Weighted Anderson clusters for a spin-½ Heisenberg strip with three sites, one triangle and one pentagon per cell

Each cell n ∈ ℤ has spins aₙ, bₙ and cₙ of length ½ (ħ = 1), and

H = Σₙ [aₙ·bₙ + aₙ·cₙ + bₙ·cₙ + bₙ·aₙ₊₁ + cₙ·aₙ₊₂].

Bound the ground-state energy per cell, e, by sharing each coupling among its copies in a finite cluster, equally and then optimally.

Gaps come from the printed, rounded bounds.

If the translates of K add up to H, then e is at least K's lowest level. All bounds are verified and rounded outwards. On the consecutive sites c₁, a₂, b₂, c₂, a₃ (written c₁…a₃), equal shares give

K = a₂·b₂ + a₂·c₂ + b₂·c₂ + b₂·a₃ + c₁·a₃.

The sectors of K begin at −1.75 for total spin ½ (5 multiplets), −0.835 for 3/2 (4) and 1.25 for 5/2 (1). So e ≥ −1.75.

On b₁…a₃, equal shares give

K = a₂·b₂ + a₂·c₂ + (1/2) (b₁·c₁ + b₂·c₂ + b₁·a₂ + b₂·a₃) + c₁·a₃.

The sectors of K begin at −1.773 for total spin 0 (5 multiplets), −1.755 for 1 (9), −0.517 for 2 (5) and 1.25 for 3 (1). So e ≥ −1.773.

The lowest multiplet has ⟨b₁·c₁⟩ = −0.53 and ⟨b₂·c₂⟩ = 0.06; ⟨b₁·a₂⟩ = −0.03 and ⟨b₂·a₃⟩ = −0.52. To first order, moving part of a positive coupling to a copy with a higher mean raises the level, though the joint optimum need not follow this for every copy. Optimizing and rounding gives

K = a₂·b₂ + a₂·c₂ + 0.25 b₁·c₁ + 0.75 b₂·c₂ + 0.4 b₁·a₂ + 0.6 b₂·a₃ + c₁·a₃.

The sectors of K begin at −1.723 for total spin 0, −1.676 for 1, −0.519 for 2 and 1.25 for 3. So e ≥ −1.723. This cluster's −1.722 in the table below uses the shares before rounding.

Matrix-product states of bond dimension χ give e ≤ −1.181 (χ = 2), −1.366 (χ = 4), −1.389 (χ = 8), −1.397 (χ = 16), −1.398 (χ = 32) and −1.399 (χ = 48). For 13 of the 25 clusters tried, picked by their results, the table has the lower bound with equal shares, that level's total spin, and the bound with optimized shares. A gap is the distance to −1.399 as a fraction of |e| ≈ 1.399.

cluster | spins | states | equal shares | total spin | gap | optimized | gap | time
c₁…a₃ | 5 | 32 | −1.75 | ½ | 25% | −1.75 | 25% | 0.01 s
b₁…a₃ | 6 | 64 | −1.773 | 0 | 27% | −1.722 | 23% | 0.01 s
a₁…a₃ | 7 | 128 | −1.704 | ½ | 22% | −1.628 | 16% | 0.02 s
c₁…a₄ | 8 | 256 | −1.634 | 0 | 17% | −1.490 | 6.5% | 0.06 s
b₁…a₄ | 9 | 512 | −1.582 | ½ | 13% | −1.475 | 5.4% | 0.08 s
a₁…a₄ | 10 | 1024 | −1.647 | 0 | 18% | −1.468 | 4.9% | 0.2 s
a₁…b₄ | 11 | 2048 | −1.646 | ½ | 18% | −1.468 | 4.9% | 0.3 s
b₁…c₄ | 11 | 2048 | −1.559 | ½ | 11% | −1.460 | 4.4% | 0.3 s
c₁…a₅ | 11 | 2048 | −1.552 | ½ | 11% | −1.447 | 3.4% | 0.3 s
b₁…a₅ | 12 | 4096 | −1.526 | 0 | 9.1% | −1.446 | 3.4% | 0.4 s
a₁…a₅ | 13 | 8192 | −1.550 | ½ | 11% | −1.438 | 2.8% | 0.9 s
c₁…a₆ | 14 | 16384 | −1.520 | 0 | 8.6% | −1.425 | 1.9% | 2 s
b₁…c₅ | 14 | 16384 | −1.518 | 0 | 8.5% | −1.437 | 2.7% | 4 s

So −1.425 ≤ e ≤ −1.399. The lower bound comes from the row c₁…a₆, whose shares are listed below. Optimized, c₁…a₄ already beats the −1.518 of 14 spins with equal shares. The cluster a₁…b₄, which cuts b₀·a₁, c₋₁·a₁, c₀·a₂ on the left and a₄·c₄, b₄·c₄, b₄·a₅, c₃·a₅ on the right, leaves an optimized gap of 0.069, which is 1.4 times the 0.048 of c₁…a₅, which cuts a₁·c₁, b₁·c₁, b₁·a₂, c₀·a₂ on the left and a₅·b₅, a₅·c₅, c₄·a₆ on the right.

On c₁…a₆, the rounded shares below, listed from left to right, prove e ≥ −1.425. At the optimum, some state of the lowest level gives all copies of a term one mean. The means are uncertified.

term | copies' means at equal shares | new shares | common mean at the optimum | trial state
aₙ·bₙ | −0.64, −0.05, 0.04, 0.12 | 0.13, 0.35, 0.36, 0.16 | 0.056 | 0.074
aₙ·cₙ | −0.07, −0.03, −0.16, −0.32 | 0.15, 0.35, 0.33, 0.17 | −0.268 | −0.250
bₙ·cₙ | 0.01, −0.57, −0.41, −0.48 | 0.3, 0.39, 0.26, 0.05 | −0.383 | −0.403
bₙ·aₙ₊₁ | −0.30, −0.28, −0.50, −0.48 | 0.31, 0.36, 0.28, 0.05 | −0.487 | −0.501
cₙ·aₙ₊₂ | −0.63, −0.62, −0.29, −0.42 | 0.15, 0.33, 0.37, 0.15 | −0.344 | −0.320

Periodic rings have the uncertified energies per cell −1.3251 for 3 cells (above [−1.425, −1.399]), −1.4348 for 4 (below) and −1.3660 for 5 (above).

With coupling J on cₙ·aₙ₊₂, the cluster b₁…a₃ has these rounded best shares. The upper bounds use χ ≤ 16.

J | equal-share bound | shares of bₙ·cₙ | bₙ·aₙ₊₁ | e ≥ | e ≤
0.25 | −1.591 | 0.25, 0.75 | 0.75, 0.25 | −1.369 | −1.232
0.5 | −1.615 | 0.25, 0.75 | 0.5, 0.5 | −1.467 | −1.270
1.5 | −2.117 | 0.1, 0.9 | 0.2, 0.8 | −2.036 | −1.589
2 | −2.485 | 0, 1 | 0, 1 | −2.367 | −1.863